A static Holstein distortion of the t–J model on the distorted diamond chain at n = 2/3

Spin-½ electrons move on an infinite one-dimensional lattice with sites A, B and C in each cell, and the operators c are projected so that no site is doubly occupied. Each cell's bonds, with the far end's cell offset in brackets, are of two types:
  α (strong sides): A–B, C–A(1), with t = 1, J = 2
  β (weak sides): A–C, B–A(1), with t = 0.3, J = 0.18
Coordination numbers are 4 for A, and 2 for B and C.

  H = Σ_bonds [−t T_ij + J(S_i·S_j − (1/4) n_i n_j)],

with T_ij = Σ_σ (c†_iσ c_jσ + h.c.), n_i = n_i↑ + n_i↓ and S_i the spin at i. There are n = 2/3 electrons per site, or 2 per cell, and e is the ground-state energy per site. A static distortion adds u n_i to H on B, and subtracts it on C, at an elastic cost Ku² per site, with |u| ≤ 4. For which K does the minimum of Φ = e(u) + Ku² provably lie at u ≠ 0, and where?

Bounds on e, Φ and |u| are rounded outwards (lower ones down, upper ones up), and the limits on K down. Gaps come from the printed numbers.

Lower bounds come from Anderson's argument. In a symmetry-averaged state equivalent terms have equal means, so one cell of H − μ Σ n_i has the same mean as any cluster operator h with the same total coefficient for each type of term. That mean is at least the lowest level of h over all particle numbers. The equivalent sites are B ~ C. At u ≠ 0 only the symmetries that keep the distortion count, so some types split. The coefficients are optimized on the sites A0 B0 C0 A1 B1, and then on C0 A1 B1 C1 A2 B2 C2 A3 B3, there with T_ij and S_i·S_j allowed on further pairs, in 8 s a point. Sites are named by position, so B1 is site B of cell 1. Upper bounds are from matrix-product states of bond dimension up to 56. The gap between the two is given relative to the energy 0.7737 that the undistorted trial state gains over uncorrelated sites, filled at random. At u = 0 these have energy −0.1615.

At u = 0, with sites numbered from 1 as listed, the coefficients on five sites, at μ = −0.58, round to
  h = −0.62 T_12 − 0.63 T_34 − 0.75 T_45 − 0.19 T_13 − 0.41 T_24 + 0.52 S_1·S_2 + 1.34 S_3·S_4 + 2.14 S_4·S_5 + 0.11 S_1·S_3 + 0.25 S_2·S_4 − 0.52 n_1 n_2 − 0.4 n_3 n_4 − 0.08 n_4 n_5 − 0.02 n_1 n_3 − 0.07 n_2 n_4 + 0.08 n_1 + 0.5 n_4 + 0.45 n_2 + 0.24 n_3 + 0.47 n_5.
With 0, 1, 2, … electrons the lowest levels are about 0.00, −0.75, −1.42, −1.676, −1.674, −1.56. The proved minimum gives e ≥ [−1.6756 − 0.58 × 2]/3 = −0.9452. A separate certificate, not shown, has less rounded coefficients, and its own minimum over all particle numbers gives −0.9450.

At u = 2, the coefficients on five sites, at μ = 0.69, round to
  h = −0.25 T_12 − 0.75 T_45 − T_34 − 0.3 T_13 − 0.3 T_24 + 1.14 S_1·S_2 + 0.86 S_4·S_5 + 2 S_3·S_4 + 0.18 S_1·S_3 + 0.18 S_2·S_4 − 0.05 n_1 n_2 − 0.45 n_4 n_5 − 0.5 n_3 n_4 − 0.045 n_1 n_3 − 0.045 n_2 n_4 + 0.88 n_2 + 0.43 n_5 − 2.69 n_3 − 0.04 n_1 − 0.65 n_4.
The levels are about 0.00, −3.15, −5.57, −5.701, −5.695, −5.61. The proved minimum gives e ≥ [−5.7014 + 0.69 × 2]/3 ≥ −1.4405.

The table's other lower bounds, including all those on 9 sites, come from separate certificates that are not shown. Unless stated otherwise, what follows uses the better lower bound in each row.
u | lower bound, 5 sites | lower bound, 9 sites | upper bound | gap
0 | −0.9450 | −0.9364 | −0.9352 | 0.16%
0.25 | −0.9649 | −0.9570 | – | –
0.5 | −1.0124 | −1.0066 | −1.0061 | 0.065%
1 | −1.1418 | −1.1387 | −1.1384 | 0.039%
1.5 | −1.2879 | −1.2858 | −1.2856 | 0.026%
2 | −1.4405 | −1.4391 | −1.4389 | 0.026%
2.5 | −1.5968 | −1.5956 | −1.5955 | 0.013%
3 | −1.7552 | −1.7543 | −1.7541 | 0.026%
4 | −2.0765 | −2.0757 | – | –

The lattice distorts if some trial state has Φ below the lower bound at u = 0:
  u = 0.5: (−0.9364 + 1.0061)/0.5² proves it for K < 0.278
  u = 1: (−0.9364 + 1.1384)/1² proves it for K < 0.202
  u = 1.5: (−0.9364 + 1.2856)/1.5² proves it for K < 0.155
  u = 2: (−0.9364 + 1.4389)/2² proves it for K < 0.125
  u = 2.5: (−0.9364 + 1.5955)/2.5² proves it for K < 0.105
  u = 3: (−0.9364 + 1.7541)/3² proves it for K < 0.090
So u ≠ 0 for every K < 0.278. The bound from five sites would reach K < 0.244. If the trial energy at u = 0 were exact, the limit would be 0.283.

A symmetry reverses u, and e is concave in u since H is linear in it. So between grid points e lies above the chords of the lower bounds. At K = 0.22 the best trial state has Φ ≤ −1.0061 + 0.22 × 0.5² ≤ −0.9511.
range of u | slope of the chord | Φ is at least | verdict
0 to 0.25 | −0.0824 | −0.9442 | excluded
0.25 to 0.5 | −0.1984 | −0.9522 | possible
0.5 to 1 | −0.2642 | −0.9539 | possible
1 to 1.5 | −0.2942 | −0.9187 | excluded
1.5 to 2 | −0.3066 | −0.7908 | excluded
2 to 2.5 | −0.313 | −0.5591 | excluded
2.5 to 3 | −0.3174 | −0.2206 | excluded
3 to 4 | −0.3214 | 0.2257 | excluded
Solving for the crossings, and rounding outwards, leaves 0.38 ≤ |u| ≤ 0.72.

At K = 0.15, u = 1 gives Φ ≤ −0.9884, which leaves 0.75 ≤ |u| ≤ 1.03. At K = 0.4, u = 0 gives Φ ≤ −0.9352, which leaves |u| ≤ 0.22. At K = 1, u = 0 gives Φ ≤ −0.9352, which leaves |u| ≤ 0.1.